BH₃⁷⁺ as a T, lowest π state: a lower bound from the local energy, built term by term

An electron moves around these fixed nuclei, with positions (x, y, z) in bohr:
  1: charge 5 at (−0.01, 0, 0)
  2: charge 1 at (1.79, 0, 0)
  3: charge 1 at (−0.01, 1.8, 0)
  4: charge 1 at (−0.01, −1.8, 0)
E is the lowest level that is odd in z. In atomic units, without the constant repulsion between the nuclei, H = −∇²/2 + V, where V is the sum over the nuclei of −(charge)/(distance from the nucleus). The lowest such state is χ = z times a positive function, as it has no nodes beyond those that its symmetry forces. Since ∇²χ = 0, ∇²(χf) = χΔf, where Δf = ∇²f + 2∇χ·∇f/χ.
A variational calculation with many Gaussians gives E ≈ −4.6827 (computed). The task is to prove a lower bound without a basis set.

Terms that are alike share a coefficient, and are written as sums:
  Σ is over all the nuclei
  Σ_A is over nucleus 1
  Σ_B is over nucleus 2
  Σ_C is over nuclei 3 and 4
  Σ_K is over the pair (1, 2), 1.8 apart
  Σ_L is over the pairs (1, 3) and (1, 4), 1.8 apart
  Σ_M is over the pairs (2, 3) and (2, 4), 2.5 apart
Inside a sum, a is the electron's distance from the first nucleus and b from the second. So |∇a| = 1 and Δa = 4/a, and c = ∇a·∇b is the cosine of the angle between the directions to the two nuclei. Also r² = x² + y² + z².

The local energy of φ = χ exp(−S) is
  W = Hφ/φ = V + ΔS/2 − |∇S|²/2.
For any state ψ of this symmetry, integration by parts gives ⟨ψ|H − W|ψ⟩ = ∫|∇ψ − ψ∇φ/φ|²/2 ≥ 0, so E ≥ inf W (Barta's inequality). Here S must be finite inside the region. It may have cusps, but no kink across a surface, which would add a delta function to W. W is concave in the coefficients of S, so optimizing them is a convex problem with one constraint for each configuration, and only a few constraints are active. Adding a multiple of f to S changes W at the rate Δf/2 − ∇S·∇f. It can raise the best bound by at most its coefficient times the sum of these rates, weighted by the active constraints' Lagrange multipliers. Limits are for ε → 0⁺. Where W diverges, the constraint is that its leading coefficient is not negative, and the rates are those of that coefficient. The rates use the printed coefficients. Multipliers and optimized values are only computed. The multipliers add up to 1, apart from those where W diverges, and negligible ones are left out. “Proved” means that W ≥ the bound was verified for all configurations by interval arithmetic on boxes, with 1/r as a coordinate far away, and with each pole bounded through its coefficient. Proved bounds are rounded down, and the gaps and their percentages come from the bounds and E as printed.

Start with S = α Σ_A(a) + β Σ_B(a) + γ Σ_C(a), a product of orbitals on all the nuclei. W's poles at the nuclei must not be negative, so α ≥ 5/2, β ≥ 1/2 and γ ≥ 1/2. But far away all the ∇a are parallel, so |∇S|² tends to at least 16, and the best bound is only −8. S needs each cusp only near its own nucleus.

Each new term comes from a scan of simple ones, with additive constants sized from the variational calculation. Every candidate in turn is added, with all the coefficients roughly optimized, and one is picked by how close its bound comes to the computed E, with a penalty for a long formula. The other candidates shown are sampled afterwards, favouring those that gain, but leaving out any that beat it or nearly tie. Pairs of the candidates shown are tried too, though some may be skipped. A pair is kept only if it looks clearly better than those tried that include the term picked and have no tiny coefficient. The search also tries dropping a term that it added earlier, or changing any additive constant in it. These tries are reported only when they are adopted.

Round 1. About 300 candidates are tried for a term δf, including these:
  f = Σ_M(a/(a + b)), Δf = Σ_M(4/(a(a + b)) − 2(3 + c)/(a + b)² − 4a/(b(a + b)²) + 4a(1 + c)/(a + b)³).
  f = ln(5 Σ_A(exp(−1.2a)) + Σ_B(exp(−1.2a)) + Σ_C(exp(−1.2a))).
  f = ln(Σ_A(exp(−2.5a)) + Σ_B(exp(−2.5a)) + 0.7 Σ_C(exp(−2.5a))).
  f = Σ_K(a/(2 + b)), Δf = Σ_K(4/(a(2 + b)) − 4a/(b(2 + b)²) − 2c/(2 + b)² + 2a/(2 + b)³).
With all the coefficients optimized again:
  f | best δ | bound
  Σ_M(a/(a + b)) | no gain (meaning under about 1% of what is left to gain)
  ln(5 Σ_A(exp(−1.2a)) + Σ_B(exp(−1.2a)) + Σ_C(exp(−1.2a))) | −0.63 | −4.73
  ln(Σ_A(exp(−2.5a)) + Σ_B(exp(−2.5a)) + 0.7 Σ_C(exp(−2.5a))) | −0.17 | −4.76
  Σ_K(a/(2 + b)) | −1.9 | −6.66
Keep ln(5 Σ_A(exp(−1.2a)) + Σ_B(exp(−1.2a)) + Σ_C(exp(−1.2a))), so that S = α Σ_A(a) + β Σ_B(a) + γ Σ_C(a) + δ ln(5 Σ_A(exp(−1.2a)) + Σ_B(exp(−1.2a)) + Σ_C(exp(−1.2a))).
With δ = −0.62, γ = 0.07, β = 0.064 and α = 1.83, E ≥ −4.731 is proved, which leaves a gap of 0.048 to the computed E.
At the optimum, the active constraints are:
  (1) (0.63, 0.38, 0.74), 1.0 from nucleus 1: multiplier 0.558
  (2) (−0.6, 0, 0), 0.59 from nucleus 1: multiplier 0.44
  (3) (1.97, 0, 0), 0.18 from nucleus 2: multiplier 0.002

Round 2. About 290 candidates are tried for a term ηf, including these:
  f = Σ_L(ln(a + b)), Δf = Σ_L(4/(a(a + b)) + 4/(b(a + b)) − 2(1 + c)/(a + b)²).
  f = x²y²/(0.5 + r²)³, Δf = 2x²/(0.5 + r²)³ + 2y²/(0.5 + r²)³ − 78x²y²/(0.5 + r²)⁴ + 48r²x²y²/(0.5 + r²)⁵.
  f = y²/√(0.2 + r²), Δf = −9y²/((0.2 + r²)√(0.2 + r²)) + 3r²y²/((0.2 + r²)²√(0.2 + r²)) + 2/√(0.2 + r²).
  f = ln(Σ(a)), for which, with m for the sum, ∇m = Σ((1)∇a), Δm = Σ(4/a) and Δf = Δm/m − |∇m|²/m².
  f = Σ_C(a²/(2 + a)), Δf = Σ_C(10/(2 + a) − 8a/(2 + a)² + 2a²/(2 + a)³).
  f = ln(Σ(1/(2 + a)⁴)), for which, with m for the sum, ∇m = Σ((−4/(2 + a)⁵)∇a), Δm = Σ(20/(2 + a)⁶ − 16/(a(2 + a)⁵)) and Δf = Δm/m − |∇m|²/m².
  f = Σ_K(ab/(a + b)), Δf = Σ_K(4a/(b(a + b)) + 4b/(a(a + b)) + 2c/(a + b) − 2a(3 + c)/(a + b)² − 2b(3 + c)/(a + b)² + 4ab(1 + c)/(a + b)³).
With all the coefficients optimized again:
  f | rates at (1), (2), (3) | weighted sum | best η | bound
  Σ_L(ln(a + b)) | −0.77, 0.36, −1.4 | −0.27 | −0.078 | −4.716
  x²y²/(0.5 + r²)³ | −0.059, 0.57, 0.046 | 0.22 | 0.0089 | −4.728
  y²/√(0.2 + r²) | 0.22, 1.3, 0.50 | 0.70 | 0.021 | −4.721
  ln(Σ(a)) | 0.0053, −0.16, 0.44 | −0.067 | −0.38 | −4.708
  Σ_C(a²/(2 + a)) | −0.22, 0.48, −2.0 | 0.084 | 0.28 | −4.715
  ln(Σ(1/(2 + a)⁴)) | 0.50, −0.19, −12 | 0.17 | 0.061 | −4.724
  Σ_K(ab/(a + b)) | −0.17, 0.29, 6.7 | 0.046 | 0.034 | −4.729
Keep ln(Σ(a)), so that S = α Σ_A(a) + β Σ_B(a) + γ Σ_C(a) + δ ln(5 Σ_A(exp(−1.2a)) + Σ_B(exp(−1.2a)) + Σ_C(exp(−1.2a))) + η ln(Σ(a)).
With η = −0.38, δ = −0.62, γ = 0.14, β = 0.1237 and α = 1.878, E ≥ −4.709 is proved, which leaves a gap of 0.026.
At the optimum, the active constraints are:
  (1) (0.69, 0.38, 0.35), 0.87 from nucleus 1: multiplier 0.403
  (2) (−1, 0, 0), 0.99 from nucleus 1: multiplier 0.4
  (3) (−0.46, 0, 0), 0.45 from nucleus 1: multiplier 0.19
  (4) (2.6, 0, 0), 0.81 from nucleus 2: multiplier 0.007

Round 3. About 290 candidates are tried for a term ζf, including these:
  f = x/√(0.2 + r²), Δf = 3r²x/((0.2 + r²)²√(0.2 + r²)) − 7x/((0.2 + r²)√(0.2 + r²)).
  f = 1/Σ(1/(2 + a)), for which, with m for the sum, ∇m = Σ((−1/(2 + a)²)∇a), Δm = Σ(2/(2 + a)³ − 4/(a(2 + a)²)) and Δf = 2|∇m|²/m³ − Δm/m².
  f = 1/Σ(1/(0.5 + a)), for which, with m for the sum, ∇m = Σ((−1/(0.5 + a)²)∇a), Δm = Σ(2/(0.5 + a)³ − 4/(a(0.5 + a)²)) and Δf = 2|∇m|²/m³ − Δm/m².
  f = ln(Σ(exp(−2a))), for which, with m for the sum, ∇m = Σ((−2 exp(−2a))∇a), Δm = Σ((4 − 8/a) exp(−2a)) and Δf = Δm/m − |∇m|²/m².
  f = Σ_L((a − b)³), Δf = Σ_L(−12a²/b + 48a + 12b²/a − 48b − 12ac + 12bc).
  f = Σ_K(b/(1 + a)), Δf = Σ_K(4/(b(1 + a)) − 4b/(a(1 + a)²) − 2c/(1 + a)² + 2b/(1 + a)³).
  f = x/√(2 + r²), Δf = 3r²x/((2 + r²)²√(2 + r²)) − 7x/((2 + r²)√(2 + r²)).
With all the coefficients optimized again:
  f | rates at (1), (2), (3), (4) | weighted sum | best ζ | bound
  x/√(0.2 + r²) | −2.1, 2.1, 6.7, −0.32 | 1.3 | 0.013 | −4.7014
  1/Σ(1/(2 + a)) | 0.145, −0.218, 0.152, −0.305 | −0.0020 | no gain
  1/Σ(1/(0.5 + a)) | 0.086, −0.25, 0.26, −0.30 | −0.018 | no gain
  ln(Σ(exp(−2a))) | −0.119, 1.65, −2.87, 0.859 | 0.073 | 0.032 | −4.7073
  Σ_L((a − b)³) | −4.1, −9.0, 3.5, −1.9 | −4.6 | −0.00051 | −4.7073
  Σ_K(b/(1 + a)) | 1.82, −0.416, −2.88, −0.0302 | 0.020 | no gain
  x/√(2 + r²) | −1.3, 1.6, 2.1, −0.45 | 0.51 | 0.038 | −4.6986
Keep x/√(2 + r²), so that S = α Σ_A(a) + β Σ_B(a) + γ Σ_C(a) + δ ln(5 Σ_A(exp(−1.2a)) + Σ_B(exp(−1.2a)) + Σ_C(exp(−1.2a))) + η ln(Σ(a)) + ζx/√(2 + r²).
With ζ = 0.04, η = −0.38, δ = −0.61, γ = 0.12, β = 0.157 and α = 1.89, E ≥ −4.6993 is proved, which leaves a gap of 0.017.
At the optimum, the active constraints are:
  (1) (0.4, 0.54, 0.67), 0.95 from nucleus 1: multiplier 0.7
  (2) (−1.6, 0, 0), 1.6 from nucleus 1: multiplier 0.15
  (3) (−0.3, 0, 0), 0.29 from nucleus 1: multiplier 0.14
  (4) (0, 2.7, 0), 0.90 from nucleus 3: multiplier 0.01

Round 4. About 290 candidates are tried for a term κf, including these:
  f = Σ_K(a/(1 + b)), Δf = Σ_K(4/(a(1 + b)) − 4a/(b(1 + b)²) − 2c/(1 + b)² + 2a/(1 + b)³).
  f = Σ_L(ab/(1 + a + b)), Δf = Σ_L(4a/(b(1 + a + b)) + 4b/(a(1 + a + b)) + 2c/(1 + a + b) − 2a(3 + c)/(1 + a + b)² − 2b(3 + c)/(1 + a + b)² + 4ab(1 + c)/(1 + a + b)³).
  f = Σ_M((a − b)³), Δf = Σ_M(−12a²/b + 48a + 12b²/a − 48b − 12ac + 12bc).
  f = Σ_K(a/(a + b)), Δf = Σ_K(4/(a(a + b)) − 2(3 + c)/(a + b)² − 4a/(b(a + b)²) + 4a(1 + c)/(a + b)³).
  f = Σ_A(ln(2 + a²)), Δf = Σ_A(10/(2 + a²) − 4a²/(2 + a²)²).
  f = Σ_C(ln(2 + a)), Δf = Σ_C(4/(a(2 + a)) − 1/(2 + a)²).
  f = ln(Σ_A(exp(−2a)) + Σ_B(exp(−2a)) + 0.7 Σ_C(exp(−2a))).
The rates are left out, because not all their weighted sums are reliable.
With all the coefficients optimized again:
  f | best κ | bound
  Σ_K(a/(1 + b)) | −0.048 | −4.6978
  Σ_L(ab/(1 + a + b)) | 0.0066 | −4.6985
  Σ_M((a − b)³) | no gain
  Σ_K(a/(a + b)) | −0.016 | −4.6984
  Σ_A(ln(2 + a²)) | no gain
  Σ_C(ln(2 + a)) | no gain
  ln(Σ_A(exp(−2a)) + Σ_B(exp(−2a)) + 0.7 Σ_C(exp(−2a))) | 0.068 | −4.6924
Keep ln(Σ_A(exp(−2a)) + Σ_B(exp(−2a)) + 0.7 Σ_C(exp(−2a))), so that S = α Σ_A(a) + β Σ_B(a) + γ Σ_C(a) + δ ln(5 Σ_A(exp(−1.2a)) + Σ_B(exp(−1.2a)) + Σ_C(exp(−1.2a))) + η ln(Σ(a)) + ζx/√(2 + r²) + κ ln(Σ_A(exp(−2a)) + Σ_B(exp(−2a)) + 0.7 Σ_C(exp(−2a))).
With κ = 0.07, ζ = 0.05, η = −0.39, δ = −0.85, γ = 0.114, β = 0.1605 and α = 1.7545, E ≥ −4.6926 is proved, which leaves a gap of 0.0099.
At the optimum, the active constraints are:
  (1) (−0.01, 0, 0.78), 0.78 from nucleus 1: multiplier 0.54
  (2) (0.6, 0.8, 0), 1.0 from nucleus 1: multiplier 0.22
  (3) (−1.8, 1.1, 0), 1.9 from nucleus 3: multiplier 0.1
  (4) (−0.28, 0, 0), 0.27 from nucleus 1: multiplier 0.07
  (5) (1, 0, 1), 1.3 from nucleus 2: multiplier 0.07

Round 5. About 270 candidates are tried for a term νf, including these:
  f = ln(0.03 Σ_A(exp(−2.5a)) + Σ_B(exp(−2.5a)) + Σ_C(exp(−2.5a))).
  f = (x³ − 3xy²)/(2 + r²)³, Δf = −66x³/(2 + r²)⁴ + 198xy²/(2 + r²)⁴ + 48r²x³/(2 + r²)⁵ − 144r²xy²/(2 + r²)⁵.
  f = ln(0.03 Σ_A(exp(−1.2a)) + Σ_B(exp(−1.2a)) + Σ_C(exp(−1.2a))).
  f = Σ_C(ln(0.2 + a)), Δf = Σ_C(4/(a(0.2 + a)) − 1/(0.2 + a)²).
With all the coefficients optimized again:
  f | rates at (1), (2), (3), (4), (5) | weighted sum | best ν | bound
  ln(0.03 Σ_A(exp(−2.5a)) + Σ_B(exp(−2.5a)) + Σ_C(exp(−2.5a))) | 2.3, −2.5, 2.2, −2.6, −1.3 | 0.64 | 0.0020 | −4.6916
  (x³ − 3xy²)/(2 + r²)³ | 0.0000019, 0.37, 0.0039, 0.10, −0.076 | 0.083 | 0.039 | −4.6896
  ln(0.03 Σ_A(exp(−1.2a)) + Σ_B(exp(−1.2a)) + Σ_C(exp(−1.2a))) | 0.58, −1.4, 1.4, 0.13, −0.10 | 0.15 | 0.011 | −4.6914
  Σ_C(ln(0.2 + a)) | −0.227, 1.07, −1.01, 0.461, −0.729 | −0.0069 | no gain
Keep (x³ − 3xy²)/(2 + r²)³, so that S = α Σ_A(a) + β Σ_B(a) + γ Σ_C(a) + δ ln(5 Σ_A(exp(−1.2a)) + Σ_B(exp(−1.2a)) + Σ_C(exp(−1.2a))) + η ln(Σ(a)) + ζx/√(2 + r²) + κ ln(Σ_A(exp(−2a)) + Σ_B(exp(−2a)) + 0.7 Σ_C(exp(−2a))) + ν(x³ − 3xy²)/(2 + r²)³.
With ν = 0.04, κ = 0.05, ζ = 0.05, η = −0.41, δ = −0.755, γ = 0.117, β = 0.16335 and α = 1.8255, E ≥ −4.6899 is proved, which leaves a gap of 0.0072.

In all, S = 1.8255 Σ_A(a) + 0.16335 Σ_B(a) + 0.117 Σ_C(a) − 0.755 ln(5 Σ_A(exp(−1.2a)) + Σ_B(exp(−1.2a)) + Σ_C(exp(−1.2a))) − 0.41 ln(Σ(a)) + 0.05x/√(2 + r²) + 0.05 ln(Σ_A(exp(−2a)) + Σ_B(exp(−2a)) + 0.7 Σ_C(exp(−2a))) + 0.04(x³ − 3xy²)/(2 + r²)³
gives E ≥ −4.6899. The gap is 0.15% of the binding energy, −E.